Casimir bounds for a Heisenberg magnet in a field on an infinite decorated chain of three sites per cell

Site i has spin sᵢ and spin vector Sᵢ (ħ = 1). H is the sum of h over all shifts of the site numbers by multiples of 3. Enclose the ground-state energy per cell, e₀, for
  h = S₁·S₃ + 3S₂·S₃ + S₂·S₄ + 3S₂·S₅ + 3S₃·S₅ − 6(S₁ᶻ + S₂ᶻ + S₃ᶻ), with spin 1 on sites 1 and 3; 1/2 on site 2

Bounds are rounded outwards (lower ones down, upper ones up). Percentages come from the rounded numbers as printed.

Giving each term its own lowest eigenvalue, e₀ ≥ −105/4. Larger blocks can do better, and the addition of angular momenta solves some of them. Translates of a term count as the same term.

If the spins of two groups of sites add up to p ≥ q, the scalar product of their spin vectors is at least −q(p + 1). Two groups of sites whose spins add up to p and q have, at total spin S, a scalar product of at least [S(S+1) − p(p+1) − q(q+1)]/2. When a block's field μ equals one of its allowed values of S, S(S+1)/2 − μS is least there. Allowing single bonds to take shares of the field, write h as the sum of the left sides in
  (5/2)(−S₁ᶻ) ≥ −5/2
  S₄·S₂ − (3/2)(S₂ + S₄)ᶻ ≥ (15/4 − 2 − 3/4)/2 − 9/4 = −7/4
  S₁·S₃ − 2(S₁ + S₃)ᶻ ≥ (6 − 2·2)/2 − 4 = −3
  (11/4)S₅·S₂ ≥ −(11/4)·(1/2)·(3/2) = −33/16
  (1/4)[S₅·S₂ − (S₂ + S₅)ᶻ] ≥ (1/4)[(2 − 2·(3/4))/2 − 1] = −3/16
  (1/3)S₅·S₃ ≥ −(1/3)·(1/2)·2 = −1/3
  (8/3)[S₅·S₃ − (3/2)(S₃ + S₅)ᶻ] ≥ (8/3)[(15/4 − 3/4 − 2)/2 − 9/4] = −14/3
  3S₂·S₃ ≥ −3·(1/2)·2 = −3
The shared terms add up: −5/2 − 1·(3/2) − 1·2 = −6 for S₁ᶻ; −1·(3/2) − (1/4)·2 − (8/3)·(3/2) = −6 for S₂ᶻ; −1·2 − (8/3)·(3/2) = −6 for S₃ᶻ; 11/4 + 1/4 = 3 for S₂·S₅; 1/3 + 8/3 = 3 for S₃·S₅. So e₀ ≥ −35/2 = −17.5.

Allowing stars (a site with some of its neighbours), write h as the sum of the left sides in
  (5/2)(−S₁ᶻ) ≥ −5/2
  S₄·S₂ − (3/2)(S₂ + S₄)ᶻ ≥ −7/4
  S₁·S₃ − 2(S₁ + S₃)ᶻ ≥ −3
  (1/11)[S₅·S₂ − (S₂ + S₅)ᶻ] ≥ (1/11)[(2 − 2·(3/4))/2 − 1] = −3/44
  (27/22)[S₅·S₃ − (3/2)(S₃ + S₅)ᶻ] ≥ (27/22)[(15/4 − 3/4 − 2)/2 − 9/4] = −189/88
  (27/22)[S₂·S₃ − (3/2)(S₂ + S₃)ᶻ] ≥ −189/88
  (16/11)S₅·(S₂ + S₃ + S₆ + S₈) ≥ −(16/11)·(1/2)·4 = −32/11
  (7/22)[S₃·(S₂ + S₅) − (S₂ + S₃ + S₅)ᶻ] ≥ (7/22)[(2 − 2·2)/2 − 1] = −7/11
Here −5/2 − 1·(3/2) − 1·2 = −6 for S₁ᶻ; −1·(3/2) − (1/11)·2 − (27/22)·(3/2) − (27/22)·(3/2) − (7/22)·2 = −6 for S₂ᶻ; −1·2 − (27/22)·(3/2) − (27/22)·(3/2) − 7/22 = −6 for S₃ᶻ; 1/11 + (16/11)·2 = 3 for S₂·S₅; 27/22 + 16/11 + 7/22 = 3 for S₃·S₅, S₂·S₃. So e₀ ≥ −667/44 ≥ −15.1591.

Over all pairs of a group with total spin S, Σ Sᵢ·Sⱼ = [S(S+1) − Σ sᵢ(sᵢ+1)]/2. Allowing fully connected groups, write h as the sum of the left sides in
  (5/2)(−S₁ᶻ) ≥ −5/2
  S₁·S₃ − 2(S₁ + S₃)ᶻ ≥ −3
  (1/4)[S₅·(S₃ + S₇) − (5/2)(S₃ + S₅ + S₇)ᶻ] ≥ (1/4)[(35/4 − 3/4 − 6)/2 − 25/4] = −21/16
  (1/4)[S₂·(S₃ + S₄) − (5/2)(S₂ + S₃ + S₄)ᶻ] ≥ −21/16
  (3/56)S₅·(S₃ + S₆ + S₇) ≥ −(3/56)·(1/2)·4 = −3/28
  (1/14)[S₅·(S₃ + S₆ + S₇) − (7/2)(S₃ + S₅ + S₆ + S₇)ᶻ] ≥ (1/14)[(63/4 − 3/4 − 12)/2 − 49/4] = −43/56
  (3/8)S₅·(S₂ + S₃ + S₆ + S₇ + S₈) ≥ −(3/8)·(1/2)·5 = −15/16
  (9/4)[S₂·S₃ + S₂·S₅ + S₃·S₅ − (S₂ + S₃ + S₅)ᶻ] ≥ (9/4)[(2 − 2·(3/4) − 2)/2 − 1] = −63/16
Here −5/2 − 1·2 − (1/4)·(5/2) − (1/4)·(5/2) − (1/14)·(7/2) = −6 for S₁ᶻ; −1·2 − (1/4)·(5/2) − (1/4)·(5/2) − (1/14)·7 − 9/4 = −6 for S₃ᶻ; 1/4 + 3/56 + 1/14 + 3/8 + 9/4 = 3 for S₃·S₅, S₂·S₃; 1/4 + 1/4 + 3/56 + 1/14 + 3/8 = 1 for S₂·S₄; −(1/4)·(5/2) − (1/4)·(5/2) − (1/14)·(7/2) − (9/4)·2 = −6 for S₂ᶻ; (3/8)·2 + 9/4 = 3 for S₂·S₅. So e₀ ≥ −111/8 = −13.875. Allowing bipartite blocks (two groups with every bond between them) gains nothing.

For an upper bound, take the state, repeated every six sites, with
  S₈ and S₆ + S₉ + S₁₁ (spin 5/2) coupled to spin 2 up, with scalar product −7/4 and ⟨S₆ᶻ⟩ = ⟨S₉ᶻ⟩ = 14/15, ⟨S₈ᶻ⟩ = −1/3, ⟨S₁₁ᶻ⟩ = 7/15
  S₁ᶻ = S₄ᶻ = 1
In a group of sites at its largest spin p, Sᵢ acts as sᵢ/p times the group's spin, and an inner bond gives sᵢsⱼ. The moments follow from a rule: if spins p and q are coupled to total spin S with Sᶻ = S, the first has the mean z component [S(S+1) + p(p+1) − q(q+1)]/(2S + 2). A bond between separate factors of the state gives ⟨Sᵢᶻ⟩⟨Sⱼᶻ⟩. Two cells give e₀ ≤ [14/15 + 3·(−7/10) − 1/3 + 3·(−7/20) + 3·(1/2) + 14/15 + 3·(7/15)·(14/15) + 7/15 + 3·(7/15)·(−1/3) + 3·(−7/10) − 6·4]/2 = −12.455.

Hence −13.875 ≤ e₀ ≤ −12.455, a gap of 11% of the trial energy's depth below the spectrum's mean (at 0). A ring of 9 sites gives −12.680 (uncertified).